Cutting 9,10-anthraquinodimethane into fragments: lower bounds in the Hubbard model

The molecule is C₁₆H₁₂, with the SMILES C=C1C2=CC=CC=C2C(=C)C2=CC=CC=C12. Its 16 carbons, numbered in that order, have one π orbital each, and the 18 bonds are 1–2–…–10, 11–12–13–14–15–16, 2–16, 3–8, 9–11 and 11–16. The Hamiltonian is H = −t Σ hᵢⱼ + U Σ nᵢ↑nᵢ↓, where hᵢⱼ = Σσ (c†ᵢσ cⱼσ + h.c.) hops along a bond. Here t = 1 and U = 6, so energies are in units of t.

We bound E₀, the lowest energy of this finite lattice model with 16 π electrons, using interacting pieces of at most six atoms.

Bounds are rounded outwards (lower ones down, upper ones up, after a tiny safety margin that can shift even round values). Gaps and percentages come from the printed numbers.

From above, the best determinant found, which breaks spin symmetry with |n↑ − n↓| up to 0.95, gives −5.773 and a matrix-product state of bond dimension 200 gives E₀ ≤ −7.384, with a hopping energy of −13.7. For a lower bound, put xᵢ = nᵢ − 1 and qᵢ = xᵢ²/2. Since Σxᵢ = 0, the on-site terms equal 6Σqᵢ. If H is cut into pieces, E₀ is at least the sum of their lowest eigenvalues, each taken over all electron numbers N and spins S (Anderson's bound).

Start with the bonds. Each term is shared equally among those of the 18 pieces that contain it. Like pieces share a row.

piece | how many | N, S | energy ≥
−h₁₂ + 6q₁ + 2q₂ | 2 | 2, 0 | −0.8285
−h₂₃ + 2(q₂ + q₃) | 6 | 2, 0 | −1.2361
−h₃₄ + 2q₃ + 3q₄ | 4 | 2, 0 | −1.1085
−h₄₅ + 3(q₄ + q₅) | 6 | 2, 0 | −1.0001

So E₀ ≥ −2×0.8285 − 6×1.2361 − 4×1.1085 − 6×1.0001 = −19.5082. The pieces' ground states disagree: ⟨q₂⟩ is 0.073 in {1, 2} but 0.138 in {2, 16} (the symmetry-averaged trial state has 0.074). Moving a little of a term to the piece where it contributes the higher energy raises the sum.

The next table tunes the shares, then adds a free-electron piece that spans the whole graph (its minimum is −Σ|one-electron levels|), and then lets overlapping pieces trade terms Sᵢ·Sⱼ, xᵢxⱼ and longer hops that cancel in the sum. A piece that lies inside a larger one is dropped. A linking piece is a bond that those rings miss, with its neighbours if that makes at most six.

pieces | how many | atoms in each | equal | tuned | free piece | trades | gap/hopping energy | seconds
bonds | 18 | 2 | −19.51 | −19.27 | −16.11 | −16.11 | 64% | 0.6
stars (an atom and its neighbours) | 14 | 3–4 | −11.01 | −9.08 | −9.08 | −9.06 | 12% | 1.2
connected triples | 26 | 3 | −12.39 | −10.89 | −10.89 | −10.79 | 25% | 1.6
hexagons with linking pieces | 5 | 4–6 | −9.48 | −8.93 | −8.93 | −8.80 | 10% | 5.3
connected sets of four | 44 | 4 | −12.21 | −8.78 | −8.78 | −8.61 | 8.9% | 9.2
bonds with all their neighbours | 16 | 4–6 | −10.67 | −8.43 | −8.43 | −8.24 | 6.2% | 17

For the bonds with all their neighbours, the three steps remove 68%, 0% and 6% of the equal shares' gap. The connected sets of four end above the hexagons with linking pieces, although the latter have up to six atoms.

Here is a whole certificate on the bonds with all their neighbours, with the shares from the column “tuned” rounded. Copies are images under the symmetries of H. A piece's slack is its mean in the symmetry-averaged trial state less its bound.

piece | copies | N, S | energy ≥ | slack
−0.5h₁₂ − 0.55h₂₃ − 0.25(h₂,₁₆ + h₃₄ + h₃₈) + 3(q₁ + q₂) + 2.8q₃ + 0.15q₄ + 0.1q₈ − 0.05q₁₆ | 4 | 6, 0 | −0.818 | 0.093
−0.15h₂₃ − 0.45h₃₄ − 0.2h₃₈ − 0.25h₄₅ + 2.35q₃ + 2.45q₄ + 0.3q₅ + 0.15q₈ | 4 | 5, 1/2 | −0.500 | 0.077
−0.05(h₂₃ + h₃₄ + h₇₈ + h₈₉) − 0.1h₃₈ + 0.8(q₃ + q₈) + 0.1(q₄ + q₇) | 2 | 6, 0 | −0.102 | 0.032
−0.25h₃₄ − 0.65h₄₅ − 0.4h₅₆ − 0.15q₃ + 3.2q₄ + 3.85q₅ + 0.6q₆ | 4 | 4, 0 | −0.662 | 0.077
−0.1(h₄₅ + h₆₇) − 0.2h₅₆ + 0.1(q₄ + q₇) + 1.25(q₅ + q₆) | 2 | 4, 0 | −0.177 | 0.021

So E₀ ≥ −4×0.818 − 4×0.500 − 2×0.102 − 4×0.662 − 2×0.177 = −8.478. The slacks of all copies add up to 1.094, which is this certificate's gap, and 34% of that lies in the piece on {1, 2, 3, 4, 8, 16} and its images. The best entry in the table of all the cuts gives −8.24 ≤ E₀ ≤ −7.384.